Random isotopes in a harmonic trellis lattice: the zero-point energy

Atoms of mass 1 on the infinite trellis lattice (the 3.3.3.4.4 tiling, of ladders joined by zigzag bonds) have one displacement x each. A site has 2 leg bonds, 1 rung bond and 2 zigzag bonds. A bond costs ½K(x_i − x_j)², with K = 2 (leg), 2 (rung) and 1 (zigzag), and each site has a tether 4x². Independently, with probability 3/4, each atom has its mass multiplied by 2.
Bound the quantum ground-state energy per atom, e, with ħ = 1.

Bounds and ranges, including those in percent, are rounded outwards (lower ends down, upper ends up). Gaps and other percentages come from the printed bounds.

Let ξ = 1 or 1/2 be the factor on an atom's inverse mass, so that ξ_k = ⟨ξᵏ⟩ = 5/8, 7/16, 11/32, 19/64. With D the force-constant matrix in mass-weighted coordinates, e = ½ tr √D per atom. This is 1.985338 to 1.985339 if every ξ = 1, and 1.403846 to 1.403847 if every ξ = 1/2. It is jointly concave in the ξ's and, as a trace norm, jointly convex in their square roots. By Jensen's inequality, the uniform crystal with ξ = 5/8 gives e ≤ 1.5696, and that with ξ = 0.6089 ≤ ⟨√ξ⟩² gives e ≥ 1.5492. The latter is also the energy of two pure domains, up to rounding.

At most μ₀ = 1 mode per atom can have ω > 0. The moments μ_k = tr Dᵏ per atom are sums over closed walks on the atoms. Staying has the weight 16/m, and stepping along a bond −K/m. Using one atom j times brings a factor ξ_j:
μ₁ = 16ξ₁ = 10
μ₂ = 256ξ₂ + 14ξ₁² = 3759/32
μ₃ = 4096ξ₃ + 672ξ₁ξ₂ − 12ξ₁³ = 203369/128
μ₄ = 65536ξ₄ + 14336ξ₁ξ₃ + 7218ξ₂² − 476ξ₁²ξ₂ + 96ξ₁⁴ = 6105823/256

Now 2e sums ω over the modes, and μ_k sums ω²ᵏ. By Hölder's inequality, e ≤ ½√(μ₀μ₁) ≤ 1.5812 and e ≥ ½√(μ₁³/μ₂) ≥ 1.4588. Polynomials that are nonnegative for ω ≥ 0 and have no odd power beyond ω, summed over the modes, do better:
(ω − 3)²(ω − 4)²(ω² + 14ω + 61) = ω⁶ − 62ω⁴ + 2245ω² − 8232ω + 8784 ≥ 0, so 16464e ≤ 8784μ₀ + 2245μ₁ − 62μ₂ + μ₃, or e ≤ 1.5513.
ω(ω − 3)²(ω − 4)²(61ω³ + 854ω² + 4309ω + 8232) = 61ω⁸ − 3194ω⁶ + 64621ω⁴ − 762480ω² + 1185408ω ≥ 0, so 2370816e ≥ 762480μ₁ − 64621μ₂ + 3194μ₃ − 61μ₄, or e ≥ 1.5410.

Such polynomials with n double roots need the moments up to μ_2n, and the best roots are Gauss nodes. The moments are exact, from an expansion in the fluctuations of ξ with the listed number of terms.
n | μ_2n/μ_(2n−1) | terms | e ≥ | e ≤ | gap/upper bound | seconds from n − 1 to n
2 | 15.0 | 689 | 1.5430 | 1.5506 | 0.49% | 0.002
3 | 16.8 | 4379 | 1.54838 | 1.54947 | 0.070% | 0.006
4 | 17.5 | 25695 | 1.549264 | 1.549371 | 0.0069% | 0.02
5 | 17.9 | 143441 | 1.549348 | 1.549364 | 0.0010% | 0.2
6 | 18.2 | 782013 | 1.549360 | 1.549363 | 0.00019% | 1
In all, 1.549360 ≤ e ≤ 1.549363.

The random mixture lies 0.009% to 0.010% above two pure domains, so zero-point motion strictly favours demixing. At other probabilities, with n = 5:
probability | μ₁ | μ₂ | e ≥ | e ≤ | excess over domains
0.1 | 15.2 | 249.435 | 1.927255 | 1.927259 | 0.003% to 0.004%
0.25 | 14 | 218.71875 | 1.840101 | 1.840110 | 0.007% to 0.008%
0.5 | 12 | 167.875 | 1.694772 | 1.694785 | 0.010% to 0.012%
0.9 | 8.8 | 87.435 | 1.462054 | 1.462065 | 0.003% to 0.005%